A strict-correlation bound on the ground state of six electrons hopping on 8 sites of a honeycomb lattice

A finite lattice model has six spin-½ electrons, at most two per site. Along two unit vectors at 60°, the sites are A (3,0), B (3,1), C (1,2), D (2,2), E (4,2), F (0,3), G (2,3), H (3,3):

     A
      B
   C D   E
  F   G H

The Coulomb pair energy 120/r is rounded to w = 120, 69, 60, 45, 40, 33 at squared distances r² = 1, 3, 4, 7, 9, 13. A pair on one site has w = 180. A neutralizing background, −(3/4)Σ_j w_ij, gives the rounded site energies v = A −449, B −549, C −527, D −605, E −462, F −440, G −549, H −506. With n_i counting the particles on site i, the Hamiltonian is Ĥ = T + Σ v_i n_i + W, where W is the total repulsion and T hops with amplitude −t = −30 along the bonds AB, BD, CD, CF, DG, EH, GH. E₀ is its lowest eigenvalue.

Bounds are rounded outwards (lower ones down, upper ones up). Gaps come from the printed numbers.

The pair energies are
    A   B   C   D   E   F   G   H
A 180 120  60  69  45  40  45  40
B     180  69 120  69  45  69  60
C         180 120  40 120  69  45
D             180  60  69 120  69
E                 180  33  69 120
F                     180  60  40
G                         180 120
H                             180

Upper bounds. Without hopping, the best configuration (list of occupied sites) is ADDEFH, with repulsion 1032 and site energy −3067, so E₀ ≤ −2035. A trial vector from diagonalizing 3136 states of least |S_z| gives E₀ ≤ −2219.49, with ⟨n⟩ = A 0.71, B 0.87, C 0.84, D 0.75, E 0.58, F 0.76, G 0.56, H 0.93. Gaps are relative to the 184.49 that hopping gains.

Lower bounds. For any potential u, Ĥ = (T + Σ (v_i + u_i) n_i) + (W − Σ u_i n_i). The first part describes free fermions, and is at least the sum of its lowest filled levels, which are rounded down here. The second is classical, and is at least its minimum over the 784 configurations.
1. Take u = 0. The filled levels sum to −2·635.90 − 2·563.34 − 2·548.45 = −3495.38. The classical minimum is 946, at ABCEFH (tied with ACEFGH). So E₀ ≥ −2549.38 (gap 179%).
2. Take u = −v, which leaves bare hopping. The filled levels sum to −2·60.86 − 2·39.64 − 2·30.00 = −261.00. The classical minimum is 1032 − 3067 = −2035, at ADDEFH. So E₀ ≥ −2296.00 (gap 41%).
3. Take the mean field of the trial occupations, Σ_{j≠i} w_ij ⟨n_j⟩ + 90⟨n_i⟩, rounded and shifted: u = (11, 102, 85, 162, 20, 0, 110, 43). The filled levels sum to −2·505.89 − 2·490.27 − 2·471.88 = −2936.08. The classical minimum is 953 − 328 = 625, at ABCEFG. So E₀ ≥ −2311.08 (gap 50%).
4. Maximize over u, which is Kohn–Sham theory with the strictly correlated functional, and round: u = (12, 130, 110, 181, 31, 0, 123, 80). The filled levels sum to −2·485.21 − 2·467.05 − 2·460.00 = −2824.52. The classical minimum is 953 − 406 = 547, at ABCEFG (tied with ABCFGH, ADDEFH, BBCFGH and BCDEFH). So E₀ ≥ −2277.52 (gap 31%).

Before u is rounded, mixtures of the free ground states and of the classical minima share one density, A 0.85, B 0.75, C 0.71, D 0.69, E 0.53, F 1.00, G 0.60, H 0.87 (uncertified). The determinant of the filled levels is itself a trial state, with energy at most −2181.0. The gap of 58.03 has two sources: the trial vector lies 19.41 above step 4's sum of levels and 38.62 above its classical minimum. Eight of the vector's likeliest configurations are
configuration | repulsion W | Σu | W − Σu above its minimum | probability
ABCFGH | 1002 | 455 | 0 | 0.043
ACDEFH | 970 | 414 | 9 | 0.032
ABCEFG | 953 | 406 | 0 | 0.032
ADDEFH | 1032 | 485 | 0 | 0.031
ABDEFH | 999 | 434 | 18 | 0.028
BCDEFH | 1079 | 532 | 0 | 0.027
ABDFGH | 1086 | 526 | 13 | 0.024
BBCFGH | 1120 | 573 | 0 | 0.024

Changing the hopping, with u optimized anew and each gap relative to that hopping's gain:
t | E₀ ≥, with u = 0 | E₀ ≥, best u | E₀ ≤ | gap
2 | −2460.4 | −2045.47 | −2036.77 | 492%
8 | −2466.0 | −2092.47 | −2059.33 | 136%
20 | −2499.7 | −2192.72 | −2140.53 | 49%
30 | −2549.4 | −2277.52 | −2219.49 | 31%
80 | −2911.3 | −2707.79 | −2640.60 | 11%
200 | −3917.9 | −3749.81 | −3677.28 | 4.4%